Testing 17 moments of five fermion modes

The c are fermion operators, and n = c†c. Does any state have these means?
  (a) ⟨n₁⟩ = 0.6, ⟨n₂⟩ = 0.65, ⟨n₃⟩ = 0.25, ⟨n₄⟩ = 0.45, ⟨n₁n₂⟩ = 0.1, ⟨n₁n₄⟩ = 0, ⟨n₁n₅⟩ = 0.05, ⟨n₂n₃⟩ = 0.2, ⟨n₂n₅⟩ = 0.55, ⟨n₃n₅⟩ = 0, ⟨n₄n₅⟩ = 0.15, ⟨c†₁c₃⟩ = 0.2, ⟨n₂c†₁c₃⟩ = 0, ⟨n₅c†₁c₃⟩ = −0.4, ⟨c†₁c†₃c₄c₂⟩ = −0.4, ⟨c†₁c†₄c₅c₂⟩ = 0.4, ⟨c†₂c†₅c₄c₃⟩ = 0.1
  (b) ⟨n₁⟩ = 0.82, ⟨n₂⟩ = 0.6, ⟨n₃⟩ = 0.46, ⟨n₄⟩ = 0.8, ⟨n₁n₂⟩ = 0.06, ⟨n₁n₄⟩ = 0.06, ⟨n₁n₅⟩ = 0.1, ⟨n₂n₃⟩ = 0.4, ⟨n₂n₅⟩ = 0.28, ⟨n₃n₅⟩ = 0.24, ⟨n₄n₅⟩ = 0.32, ⟨c†₁c₃⟩ = 0.1, ⟨n₂c†₁c₃⟩ = −0.24, ⟨n₅c†₁c₃⟩ = 0.24, ⟨c†₁c†₃c₄c₂⟩ = 0.22, ⟨c†₁c†₄c₅c₂⟩ = 0.32, ⟨c†₂c†₅c₄c₃⟩ = 0.2
  (c) ⟨n₁⟩ = 0.88, ⟨n₂⟩ = 0.92, ⟨n₃⟩ = 0.16, ⟨n₄⟩ = 0.72, ⟨n₁n₂⟩ = 0.84, ⟨n₁n₄⟩ = 0.64, ⟨n₁n₅⟩ = 0.2, ⟨n₂n₃⟩ = 0.08, ⟨n₂n₅⟩ = 0.24, ⟨n₃n₅⟩ = 0.12, ⟨n₄n₅⟩ = 0.08, ⟨c†₁c₃⟩ = 0.08, ⟨n₂c†₁c₃⟩ = 0.08, ⟨n₅c†₁c₃⟩ = 0.08, ⟨c†₁c†₃c₄c₂⟩ = −0.04, ⟨c†₁c†₄c₅c₂⟩ = 0, ⟨c†₂c†₅c₄c₃⟩ = 0
  (d) ⟨n₁⟩ = 0.8, ⟨n₂⟩ = 0.6, ⟨n₃⟩ = 0.48, ⟨n₄⟩ = 0.56, ⟨n₁n₂⟩ = 0.4, ⟨n₁n₄⟩ = 0.1, ⟨n₁n₅⟩ = 0.36, ⟨n₂n₃⟩ = 0.08, ⟨n₂n₅⟩ = 0.2, ⟨n₃n₅⟩ = 0.3, ⟨n₄n₅⟩ = 0.16, ⟨c†₁c₃⟩ = 0, ⟨n₂c†₁c₃⟩ = 0.2, ⟨n₅c†₁c₃⟩ = 0, ⟨c†₁c†₃c₄c₂⟩ = 0.24, ⟨c†₁c†₄c₅c₂⟩ = 0.24, ⟨c†₂c†₅c₄c₃⟩ = 0

(a) For A = x₁·c†₁c₅c₂ + x₂·n₂c₄ + x₃·c†₃c₅c₂ + x₄·c†₄c₅c₁ with real x, every state has ⟨A†A + AA†⟩ = xᵀMx ≥ 0 (the T2 condition). Here Mᵢⱼ is the real part of ⟨Oᵢ†Oⱼ + OⱼOᵢ†⟩, for the operators O in A. The given means are real, so the adjoint of each operator has the same mean:
  M₁₁ = ⟨n₁⟩ − ⟨n₁n₂⟩ − ⟨n₁n₅⟩ + ⟨n₂n₅⟩; M₁₂ = ⟨c†₁c†₄c₅c₂⟩; M₁₃ = ⟨c†₁c₃⟩ − ⟨n₂c†₁c₃⟩ − ⟨n₅c†₁c₃⟩; M₁₄ = 0
  M₂₂ = ⟨n₂⟩; M₂₃ = ⟨c†₂c†₅c₄c₃⟩; M₂₄ = 0
  M₃₃ = ⟨n₃⟩ − ⟨n₂n₃⟩ + ⟨n₂n₅⟩ − ⟨n₃n₅⟩; M₃₄ = −⟨c†₁c†₃c₄c₂⟩
  M₄₄ = ⟨n₄⟩ − ⟨n₁n₄⟩ + ⟨n₁n₅⟩ − ⟨n₄n₅⟩
With the given numbers, M = [[1, 0.4, 0.6, 0], [0.4, 0.65, 0.1, 0], [0.6, 0.1, 0.6, 0.4], [0, 0, 0.4, 0.35]]. No principal 2 × 2 minor is negative. Completing squares,
  20xᵀMx = (1/7)(8x₃ + 7x₄)² + (4/5)(5x₁ + 2x₂ + 3x₃)² + (1/5)(7x₂ − 2x₃)² − (36/7)x₃².

The squared forms are independent, so a negative coefficient makes xᵀMx negative for some x, and no state has these means. For example, A = c†₁c₅c₂ − c†₃c₅c₂ + c†₄c₅c₁ demands ⟨n₁⟩ + ⟨n₃⟩ + ⟨n₄⟩ − 2⟨c†₁c₃⟩ − ⟨n₁n₂⟩ − ⟨n₁n₄⟩ − ⟨n₂n₃⟩ + 2⟨n₂n₅⟩ − ⟨n₃n₅⟩ − ⟨n₄n₅⟩ + 2⟨n₂c†₁c₃⟩ + 2⟨n₅c†₁c₃⟩ + 2⟨c†₁c†₃c₄c₂⟩ ≥ 0, but 0.6 + 0.25 + 0.45 − 2·0.2 − 0.1 − 0.2 + 2·0.55 − 0.15 + 2·(−0.4) + 2·(−0.4) = −0.05.

(b) With the given numbers, M = [[0.94, 0.32, 0.1, 0], [0.32, 0.6, 0.2, 0], [0.1, 0.2, 0.1, −0.22], [0, 0, −0.22, 0.52]]. Completing squares,
  50xᵀMx = (1/26)(−11x₃ + 26x₄)² + (1/234)(130x₁ + 260x₂ + 9x₃)² − (1/2043)(227x₁ + 1156x₂)² + (89714/227)x₂².

No state has these means: A = n₂c₄ − 2c†₃c₅c₂ − c†₄c₅c₁ demands ⟨n₂⟩ + 4⟨n₃⟩ + ⟨n₄⟩ − ⟨n₁n₄⟩ + ⟨n₁n₅⟩ − 4⟨n₂n₃⟩ + 4⟨n₂n₅⟩ − 4⟨n₃n₅⟩ − ⟨n₄n₅⟩ − 4⟨c†₁c†₃c₄c₂⟩ − 4⟨c†₂c†₅c₄c₃⟩ ≥ 0, but 0.6 + 4·0.46 + 0.8 − 0.06 + 0.1 − 4·0.4 + 4·0.28 − 4·0.24 − 0.32 − 4·0.22 − 4·0.2 = −0.16.

(c) With the given numbers, M = [[0.08, 0, −0.08, 0], [0, 0.92, 0, 0], [−0.08, 0, 0.2, 0.04], [0, 0, 0.04, 0.2]]. Completing squares,
  25xᵀMx = 23x₂² + 2(x₁ − x₃)² + (1/3)(3x₃ + x₄)² + (14/3)x₄².

No square has a negative coefficient, which proves nothing by itself. But the means are those of |11100⟩ + 4|11010⟩ − 2|11001⟩ − |10101⟩ + |01101⟩ + |01011⟩ + |00111⟩ (created in the order of the modes), of squared norm 25.

(d) With the given numbers, M = [[0.24, 0.24, −0.2, 0], [0.24, 0.6, 0, 0], [−0.2, 0, 0.3, −0.24], [0, 0, −0.24, 0.66]]. Completing squares,
  50xᵀMx = (6/5)(2x₁ + 5x₂)² + (3/11)(−4x₃ + 11x₄)² + (1/45)(18x₁ − 25x₃)² − (322/99)x₃².

No state has these means: A = −n₂c₄ + 2c†₁c₅c₂ + 2c†₃c₅c₂ + c†₄c₅c₁ demands 4⟨n₁⟩ + ⟨n₂⟩ + 4⟨n₃⟩ + ⟨n₄⟩ + 8⟨c†₁c₃⟩ − 4⟨n₁n₂⟩ − ⟨n₁n₄⟩ − 3⟨n₁n₅⟩ − 4⟨n₂n₃⟩ + 8⟨n₂n₅⟩ − 4⟨n₃n₅⟩ − ⟨n₄n₅⟩ − 8⟨n₂c†₁c₃⟩ − 8⟨n₅c†₁c₃⟩ − 4⟨c†₁c†₃c₄c₂⟩ − 4⟨c†₁c†₄c₅c₂⟩ − 4⟨c†₂c†₅c₄c₃⟩ ≥ 0, but 4·0.8 + 0.6 + 4·0.48 + 0.56 − 4·0.4 − 0.1 − 3·0.36 − 4·0.08 + 8·0.2 − 4·0.3 − 0.16 − 8·0.2 − 4·0.24 − 4·0.24 = −0.1.